The order of the low levels of Be₂H⁷⁺ (isosceles triangle with apex angle 120°, R = 1.5 bohr)

Two electrons move in the continuum around fixed nuclei: Be(1) and Be(2) are each a distance R from H, at an angle of 120°, where R = 1.5. In atomic units Ĥ = h₁ + h₂ + 1/r₁₂, with h = −∇²/2 − 4/r_Be(1) − 1/r_H − 4/r_Be(2). Energies omit the nuclear repulsion, 2·4/1.5 + 16/2.598 ≈ 11.492. The point group is C2v, with Be(1) at (0, 1.30, −0.08), H at (0, 0, 0.67) and Be(2) at (0, −1.30, −0.08). Levels are numbered 1¹A₁, 2¹A₁, … in each sector. How much of their order can be proved?

Bounds are rounded outwards (lower ones down, upper ones up). Gaps come from the printed numbers.

The states of h below −1.94 are counted by the eigenvalues above 1 of its Birman–Schwinger kernel. Expanding that in 1950 Sturmians, with a bound on the rest, shows that eigenvalue number 28 is at most 0.979, so there are only 27: 11×a₁ + 8×b₂ + 5×b₁ + 3×a₂. Gaussian orbitals |i⟩ approximate those, and 4×a₁ + 3×b₂ + b₁ + a₂ more allow for correlation. Bounds on their residuals prove h ≥ Σ eᵢ|i⟩⟨i| − 1.94(1 − P), where P projects on all 36. These are the main ones used below, with their radius about the centre of charge, their mean inverse distance from each kind of centre (which shows where they sit) and their e:

orbital | √⟨r²⟩ | ⟨1/r_Be(1)⟩ | ⟨1/r_H⟩ | e
1a₁ | 1.35 | 2.18 | 0.68 | −10.225
1b₂ | 1.36 | 2.19 | 0.67 | −10.215
2a₁ | 1.01 | 0.80 | 1.44 | −5.504
3a₁ | 1.46 | 0.71 | 0.78 | −4.421
1b₁ | 1.5 | 0.70 | 0.71 | −4.337
2b₂ | 1.6 | 0.78 | 0.80 | −4.028
4a₁ | 2.1 | 0.68 | 0.51 | −3.730

Without repulsion a configuration has its bare energy, the sum of its e. A state with an electron outside P is only known to lie above −10.225 − 1.94 = −12.165, a ceiling on every bound from these orbitals. Bazley's projection restores part of the repulsion: by Cauchy–Schwarz, 1/r₁₂ is at least the operator that is (Q r₁₂ Q)⁻¹ on a set Q of configurations and 0 elsewhere, so that replacement lowers every level. Here Q holds all 1296 products, and the true Ĥ in the same space gives upper bounds (17 s). Each gap is relative to the level's distance below the one-electron ion at −10.221.

level | leading configuration (uncertified) | its bare energy | lower | upper | gap
1¹A₁ | (1a₁)² 50% | −10.225 − 10.225 = −20.450 | −20.050 | −20.041 | 0.092%
1³B₂ | 1a₁ 1b₂ over 99% | −10.225 − 10.215 = −20.440 | −20.050 | −20.041 | 0.092%
1¹B₂ | 1a₁ 1b₂ 98% | −10.225 − 10.215 = −20.440 | −18.328 | −18.084 | 3.1%
2¹A₁ | (1b₂)² 49% | −10.215 − 10.215 = −20.430 | −18.327 | −18.084 | 3.1%
1³A₁ | 1a₁ 2a₁ 98% | −10.225 − 5.504 = −15.729 | −15.057 | −15.042 | 0.31%
2³B₂ | 1b₂ 2a₁ 98% | −10.215 − 5.504 = −15.719 | −15.044 | −15.029 | 0.31%
3¹A₁ | 1a₁ 2a₁ 96% | −10.225 − 5.504 = −15.729 | −15.004 | −14.974 | 0.63%
2¹B₂ | 1b₂ 2a₁ 96% | −10.215 − 5.504 = −15.719 | −15.001 | −14.971 | 0.63%
2³A₁ | 1a₁ 3a₁ 85% | −10.225 − 4.421 = −14.646 | −14.090 | −14.079 | 0.29%
3³B₂ | 1b₂ 3a₁ 85% | −10.215 − 4.421 = −14.636 | −14.078 | −14.067 | 0.29%
4¹A₁ | 1a₁ 3a₁ 83% | −10.225 − 4.421 = −14.646 | −14.075 | −14.060 | 0.39%
3¹B₂ | 1b₂ 3a₁ 82% | −10.215 − 4.421 = −14.636 | −14.073 | −14.059 | 0.36%
1³B₁ | 1a₁ 1b₁ 82% | −10.225 − 4.337 = −14.562 | −14.033 | −14.020 | 0.34%
1³A₂ | 1b₂ 1b₁ 82% | −10.215 − 4.337 = −14.552 | −14.022 | −14.008 | 0.37%
1¹B₁ | 1a₁ 1b₁ 80% | −10.225 − 4.337 = −14.562 | −14.022 | −14.007 | 0.40%
1¹A₂ | 1b₂ 1b₁ 79% | −10.215 − 4.337 = −14.552 | −14.021 | −14.007 | 0.37%
3³A₁ | 1a₁ 4a₁ 58% | −10.225 − 3.730 = −13.955 | −13.596 | −13.588 | 0.24%
4¹B₂ | 1b₂ 4a₁ 56% | −10.215 − 3.730 = −13.945 | −13.593 | −13.585 | 0.24%
5¹A₁ | 1a₁ 4a₁ 57% | −10.225 − 3.730 = −13.955 | −13.591 | −13.583 | 0.24%
4³B₂ | 1b₂ 4a₁ 55% | −10.215 − 3.730 = −13.945 | −13.591 | −13.583 | 0.24%
5³B₂ | 1a₁ 2b₂ 81% | −10.225 − 4.028 = −14.253 | −13.562 | −13.537 | 0.75%
4³A₁ | 1b₂ 2b₂ 83% | −10.215 − 4.028 = −14.243 | −13.557 | −13.531 | 0.79%

The same calculation puts every other level at −13.512 or above, so exactly 11·1 + 11·3 = 44 states lie lower, counting each level's spin and spatial degeneracy. The proved order is {1¹A₁, 1³B₂} < {1¹B₂, 2¹A₁} < {1³A₁, 2³B₂} < {3¹A₁, 2¹B₂} < 2³A₁ < {3³B₂, 4¹A₁, 3¹B₂} < {1³B₁, 1³A₂, 1¹B₁, 1¹A₂} < {3³A₁, 4¹B₂, 5¹A₁, 4³B₂} < {5³B₂, 4³A₁}, with overlapping enclosures in braces. Repulsion puts 4³B₂ below 5³B₂, although 1b₂ 4a₁ starts 0.308 above 1a₁ 2b₂.

Separate Temple–Lehmann bounds with correlated Gaussians narrow 1¹A₁ to [−20.0421566, −20.0421346], 1³B₂ to [−20.04206408, −20.04205681] and 1¹B₂ to [−18.0995268, −18.0994730]. That sharpens the order to 1¹A₁ < 1³B₂ < {2¹A₁, 1¹B₂} < {1³A₁, 2³B₂} < {3¹A₁, 2¹B₂} < 2³A₁ < {3³B₂, 4¹A₁, 3¹B₂} < {1³B₁, 1³A₂, 1¹B₁, 1¹A₂} < {3³A₁, 4¹B₂, 5¹A₁, 4³B₂} < {5³B₂, 4³A₁}.

Where one configuration makes up at least half of both a triplet and a singlet of the same symmetry, the best of these enclosures test Hund's rule. The means are those of the pure configuration in each spin:

configuration | levels | ⟨r₁₂⟩ | ⟨1/r₁₂⟩ | singlet − triplet | lower level
1a₁ 1b₂ | 1³B₂, 1¹B₂ | 2.61, 0.549 | 0.391, 2.49 | [1.94253001, 1.94259108] | triplet
1a₁ 2a₁ | 1³A₁, 3¹A₁ | 1.61, 1.58 | 0.713, 0.807 | [0.038, 0.083] | triplet
1b₂ 2a₁ | 2³B₂, 2¹B₂ | 1.62, 1.58 | 0.716, 0.800 | [0.028, 0.073] | triplet
1a₁ 3a₁ | 2³A₁, 4¹A₁ | 1.85, 1.81 | 0.668, 0.731 | [0.004, 0.030] | triplet
1b₂ 3a₁ | 3³B₂, 3¹B₂ | 1.84, 1.82 | 0.671, 0.727 | [−0.006, 0.019] | undecided
1a₁ 1b₁ | 1³B₁, 1¹B₁ | 1.89, 1.85 | 0.661, 0.725 | [−0.002, 0.026] | undecided
1b₂ 1b₁ | 1³A₂, 1¹A₂ | 1.88, 1.86 | 0.664, 0.721 | [−0.013, 0.015] | undecided
1a₁ 4a₁ | 3³A₁, 5¹A₁ | 2.30, 2.28 | 0.585, 0.667 | [−0.003, 0.013] | undecided
1b₂ 4a₁ | 4³B₂, 4¹B₂ | 2.30, 2.28 | 0.587, 0.666 | [−0.010, 0.006] | undecided